Beyond T2 with three-electron density matrices: isofulminic acid (HONC), (8e, 7o)

The model geometry is planar Cs, with these bond lengths in Å: N–O 1.31; C–N 1.17; O–H 0.94. Angles: O–N–C 180°, H–O–N 110°. H is the Coulomb Hamiltonian of 8 electrons in the 7 natural orbitals of a ¹A′ CASSCF/cc-pVDZ solution, with 7 inner orbitals (6 a′, 1 a″) kept full. This finite model is defined by its integrals in double precision, and its lower bounds say nothing about the continuum.

Orbitals (Cs labels; main atomic weights):
1 (a′): on C; C 2s 65%, C 2p 31%
2 (a′): σ(O–H); O 2p 62%, H 1s 26%
3 (a′): in-plane π(C–N); N 2p 64%, C 2p 32%
4 (a″): π(C–N); N 2p 62%, C 2p 35%
5 (a″): π*(C–N); C 2p 63%, N 2p 33%
6 (a′): in-plane π*(C–N); C 2p 66%, N 2p 31%
7 (a′): σ*(O–H); H 1s 60%, O 2p 19%, non-valence 11%

The determinant Φ with occupations |2222000⟩ lies at −167.6428 hartree. E is H's lowest singlet eigenvalue, in millihartree (mEh) from there, and −E will be called the correlation energy. How much of the gap that the two-electron conditions leave do the four three-electron conditions close, and which of them matter?

Energy bounds are rounded outwards (lower ones down, upper ones up). The gaps and percentages that follow come from the printed numbers.

⟨H⟩ is linear in the one- and two-electron density matrices (the moments), so its minimum under conditions that every state obeys is a lower bound, here certified in interval arithmetic. The minimizing moments are called the optimum. With annihilators a, occupations n = a†a and their total N, ⟨B†B⟩ ≥ 0 for any linear combination B of monomials aa (D), a†a† (Q) or a†a (G). For aaa (T1) or a†aa (T2), the three-electron terms cancel in ⟨B†B + BB†⟩ ≥ 0. The moments are spin-invariant, and obey the sum rules ⟨X(N − 8)⟩ = ⟨XS_z⟩ = 0 for X = 1 or a†a.

Full CI (260 ¹A′ functions) gives a state Ψ with the leading weights |2222000⟩ 0.935, |2211110⟩ 0.020, |2220200⟩ 0.014, |2202020⟩ 0.013, |2022002⟩ 0.0075, |0222020⟩ 0.0032. Ψ proves E ≤ −100.1382 and is numerically exact, so a lower bound's gap to that is its own slack. With two-electron moments alone:
conditions | E ≥ | gap | gap over −E | seconds
DQG | −104.71 | 4.5718 | 4.6% | 0.3
DQG+T1 | −102.53 | 2.3918 | 2.4% | 0.7
DQG+T1+T2 | −100.782 | 0.6438 | 0.64% | 3.8

T1 and T2 each ask only that a sum of two squares be positive. With three-electron moments as further unknowns, each square can be held positive alone: ⟨B†B⟩ ≥ 0 for B of type aaa (D3) and a†a†a† (Q3), which add up to T1, and a†aa (E3) and a†a†a (F3), which add up to T2. The sum rules, now also with X = a†a†aa, tie the 56 electron triples to the 28 pairs. The unknowns grow from 365 to 3,903, and the new conditions are matrices of these sizes, by spatial symmetry.
operators | a′ | a″
D3, Q3, spin 1/2 | 60 | 52
D3, Q3, spin 3/2 | 15 | 20
E3, F3, spin 1/2 | 185 | 158
E3, F3, spin 3/2 | 75 | 72

Each line below adds some of them to DQG+T1+T2. An eigenvalue is the least value of a condition's mean square over B with coefficients of norm 1, and the last column has those below −10⁻⁵ of the conditions left out, at the optimum found. That optimum is uncertified. Its three-electron moments do not enter ⟨H⟩ and need not be unique, so one violated inequality can sometimes be mended at no cost, even where the whole condition cannot.
added | E ≥ | gap over −E | share of the DQG+T1+T2 gap closed | seconds | eigenvalues
D3 and Q3 | −100.781 | 0.64% | 0.2% | 67 | E3 −0.0043, F3 −0.0044
E3 | −100.2116 | 0.073% | 89% | 74 | Q3 −0.00080, F3 −0.0012
F3 | −100.1410 | 0.0028% | 99.6% | 79 | D3 −0.00008, E3 −0.00014
E3 and F3 | −100.1399 | 0.0017% | 99.7% | 96 | –
all four | −100.1397 | 0.0015% | 99.8% | 101 | –

With D3 and Q3, the optimum violates F3, for example on orbitals 1 [on C], 5 [π*(C–N)] and 6 [in-plane π*(C–N)]. Take B₁ = a†₅↑a†₆↑a₁↓, B₂ = a†₁↑a†₅↑a₆↓ and B₃ = a†₁↑a†₆↑a₅↓.
rounded mean of | Ψ | optimum
B₁†B₁ = n₁↓(1−n₅↑)(1−n₆↑) = n₁↓ − n₁↓n₅↑ − n₁↓n₆↑ + n₁↓n₅↑n₆↑ | 0.9466 | 0.9453
B₂†B₂ = (1−n₁↑)(1−n₅↑)n₆↓ | 0.0033 | 0.0029
B₃†B₃ = (1−n₁↑)n₅↓(1−n₆↑) | 0.0030 | 0.0026
B₁†B₂ = (1−n₅↑)a†₁↑a†₁↓a₆↓a₆↑ | −0.0550 | −0.0547
B₁†B₃ = −(1−n₆↑)a†₁↑a†₁↓a₅↓a₅↑ | 0.0519 | 0.0518
B₂†B₃ = −(1−n₁↑)a†₆↑a†₆↓a₅↓a₅↑ | −0.0030 | −0.0019
For B = B₁ + 7B₂ − 7B₃, the last column gives ⟨B†B⟩ = 0.9453 + 49×0.0029 + 49×0.0026 − 14×0.0547 − 14×0.0518 + 98×0.0019 = −0.0900, against 0.0527 in Ψ. T2 lets this pass, because the optimum's ⟨BB†⟩ is about 2.2, which makes up for it. Imposing this 3×3 block alone gains next to nothing.

With E3, the optimum violates F3, for example on orbitals 1 [on C], 2 [σ(O–H)] and 4 [π(C–N)]. Take B₁ = a†₁↑a†₄↑a₂↓ and B₂ = a†₁↑a†₂↑a₄↓.
rounded mean of | Ψ | optimum
B₁†B₁ = (1−n₁↑)n₂↓(1−n₄↑) = n₂↓ − n₁↑n₂↓ − n₂↓n₄↑ + n₁↑n₂↓n₄↑ | 0.00014 | 0.00016
B₂†B₂ = (1−n₁↑)(1−n₂↑)n₄↓ | 0.00006 | 0.00004
B₁†B₂ = −(1−n₁↑)a†₂↑a†₂↓a₄↓a₄↑ | 0.00000 | −0.00032
In the last column the cross term's size exceeds the Cauchy–Schwarz limit √(0.00016×0.00004) = 0.00008. For B = B₁ + B₂, ⟨B†B⟩ = 0.00016 + 0.00004 − 2×0.00032 = −0.00044, against 0.00020 in Ψ. T2 lets this pass, because the optimum's ⟨BB†⟩ is about 0.034, which makes up for it. Imposing this 2×2 block alone gains next to nothing.

The optima can be compared with Ψ. In this selection, n with no arrow counts both spins, and S is an orbital's spin.
rounded mean of | Ψ | all four | DQG+T1+T2 | DQG
n₁ | 1.987 | 1.987 | 1.987 | 1.982
n₂ | 1.983 | 1.983 | 1.983 | 1.983
n₃ | 1.949 | 1.949 | 1.947 | 1.943
n₄ | 1.947 | 1.947 | 1.946 | 1.941
n₅ | 0.059 | 0.059 | 0.060 | 0.067
n₆ | 0.057 | 0.057 | 0.059 | 0.066
n₇ | 0.018 | 0.018 | 0.018 | 0.018
a†₅↑a†₅↓a₄↓a₄↑ | −0.120 | −0.120 | −0.121 | −0.130
a†₆↑a†₆↓a₃↓a₃↑ | −0.115 | −0.115 | −0.116 | −0.125
a†₇↑a†₇↓a₂↓a₂↑ | −0.089 | −0.089 | −0.089 | −0.089
S₄·S₅ | −0.014 | −0.014 | −0.014 | −0.013
S₃·S₆ | −0.014 | −0.014 | −0.014 | −0.013

So −100.1397 ≤ E ≤ −100.1382. The three-electron conditions divide the gap by about 0.6438/0.0015 = 429, for 27 times the run time.